Bose–Hubbard model on the fluorite lattice at filling 1

Each site of the infinite fluorite lattice (fcc A sites, bonded to B sites in all the tetrahedral holes) holds any number of bosons, n = b†b. An A site (1/3 of all) has 8 neighbours, and a B site has 4 neighbours.
H = −Σ_⟨ij⟩ K_ij + Σ u_i, with K_ij = b_i†b_j + h.c. and u = 5n(n − 1), to which B sites add −6n.
Bound e, the lowest energy per site at mean density ⟨n⟩ = 1.

Bounds and percentage ranges are rounded outwards (lower ends down, upper ends up). Gaps and other percentages come from the printed numbers.

Anderson's bound writes H as a sum of overlapping cluster Hamiltonians h, each at least its lowest level. A chemical potential handles the density: replacing u by v = u + 4.9n shifts e by 4.9. Each h conserves N = Σ n, so small N can be diagonalized (levels at or near the minimum are rounded down, to certified floors). For the tail of large N, h is bounded by a sum of one-site floors, since ±K_ij ≤ n_i + n_j.
A bond, from A to B, has h = −K₁₂ + (1/8)v₁ + ¼v₂. On |0, 2⟩, |1, 1⟩, |2, 0⟩ it is [1.95, −√2, 0; −√2, 0.3375, −√2; 0, −√2, 2.475]. For N = 0…2 the lowest levels are 0, −0.925, −0.9402. For whole n the floor is 0.625n² − 1.0125n ≥ n − 1.525 on A and 1.25n² − 2.525n ≥ n − 2.275 on B, so h ≥ N − 3.8, which is at least −0.8 from N = 3 on. So e ≥ −4.9 + 8/3 × (−0.9402) ≥ −7.408.

For the star of bonds around an A site, let h be u + 2.39n at the centre, plus the mean of 2u + 4.78n − 8K over its 8 neighbours. For N = 0…13 the lowest levels are 0, −2.529, −4.643, −6.478, −8.08, −9.463, −10.628, −11.558, −12.221, −12.57, −12.5709, −12.239, −11.6, −10.672, and none is below −9.464 from there to N = 18. For whole n the floor is 5n² − 10.61n ≥ 3n − 8.61 on the centre and 1.25n² − 3.1525n ≥ 3n − 7.305 on each of 8 tips, so h ≥ 3N − 67.05, which is at least −10.05 from N = 19 on. The stars add up to H with u replaced by u + 2.39n, so e ≥ −2.39 + 1/3 × (−12.5709) ≥ −6.581.

Trial states bound e from above. The best Gutzwiller product of one-site states that was found has probabilities P(0), P(1), … ≈ 0.342, 0.513, 0.134, 0.011, <0.001, … with |⟨b⟩| = 0.86 on A, and 0.126, 0.667, 0.196, 0.011, <0.001, … with |⟨b⟩| = 0.88 on B. From its unrounded amplitudes, on-site energy −2.276 and hopping −4.052 give e ≤ −6.328. Products of clusters of 2 and 1 sites, holding 1/8 of the bonds, give −6.337. Those of 4 sites, holding 5/16 of the bonds, give −6.352.

In the table, a cluster's bonds first have equal weights within a class, each with its share of its ends. Then each u, n and bond gets its own weight. The chemical potential is optimized for every entry. Sectors up to the listed N (lower for a row's smaller clusters) are certified one by one, on symmetric states, which hold the lowest level by Perron–Frobenius. Gaps from the reweighted bounds to −6.352 are relative to T = 4.06, the size of the hopping energy in the cluster product.
clusters | sites | N ≤ | states in the largest sector | e ≥ (equal) | e ≥ (reweighted) | gap | seconds
bonds | 2 | 24 | 25 | −7.406 | −7.406 | 26% | 0.1
4-rings | 4 | 8 | 55 | −6.851 | −6.851 | 12% | 0.07
two 4-rings on one bond | 6 | 11 | 2240 | −6.715 | −6.692 | 8.4% | 1
stars | 9, 5 | 19 | 1665 | −6.617 | −6.581 | 5.6% | 2

Once averaged over the lattice's symmetries, a state has the same ⟨n⟩, ⟨u⟩ and ⟨K⟩ throughout each class, and reweighting exploits that. The optimum of the equally weighted stars has these uncertified averages:
part | averages | its best share of the class's u or K
α: 1 A site of degree 8 | ⟨n⟩ = 0.84, ⟨u⟩ = 1.71 | 0.99
β: 8 B sites of degree 1 | ⟨n⟩ = 1.11, ⟨u⟩ = −4.45 | 0.99
8 bonds α–β | ⟨K⟩ = 1.59 | 0.99
γ: 1 B site of degree 4 | ⟨n⟩ = 1.07, ⟨u⟩ = −4.35 | 0.01
δ: 4 A sites of degree 1 | ⟨n⟩ = 0.73, ⟨u⟩ = 0.98 | 0.01
4 bonds γ–δ | ⟨K⟩ = 1.50 | 0.01
After reweighting, and leaving out any cluster whose bonds get almost no weight, ⟨u⟩ = 1.65 on A sites, ⟨u⟩ = −4.47 on B sites and ⟨K⟩ = 1.56 on bonds. Leaving the weights of n, of u or of the bonds unoptimized gives −6.606, −6.613 or −6.608. With all weights free, also making equivalent sites agree on every P(n) up to n = 4 adds nothing visible. Thus −6.581 ≤ e ≤ −6.352, and the Gutzwiller bound is too high by 0.59% to 6.3% of T.

With the hopping scaled by s, using reweighted stars:
s | e ≥ | Gutzwiller e ≤ | its largest |⟨b⟩|
1/4 | −4.154 | −4.036 | 0.51
1/2 | −4.759 | −4.579 | 0.74
3/4 | −5.601 | −5.376 | 0.82
5/4 | −7.666 | −7.389 | 0.92
3/2 | −8.825 | −8.525 | 0.94
2 | −11.279 | −10.941 | 0.99
As e is concave in s, the true hopping energy at s = 1 is at least (−11.279 + 6.352)/1 = −4.927 and at most (−6.352 + 4.759)/0.5 = −3.186.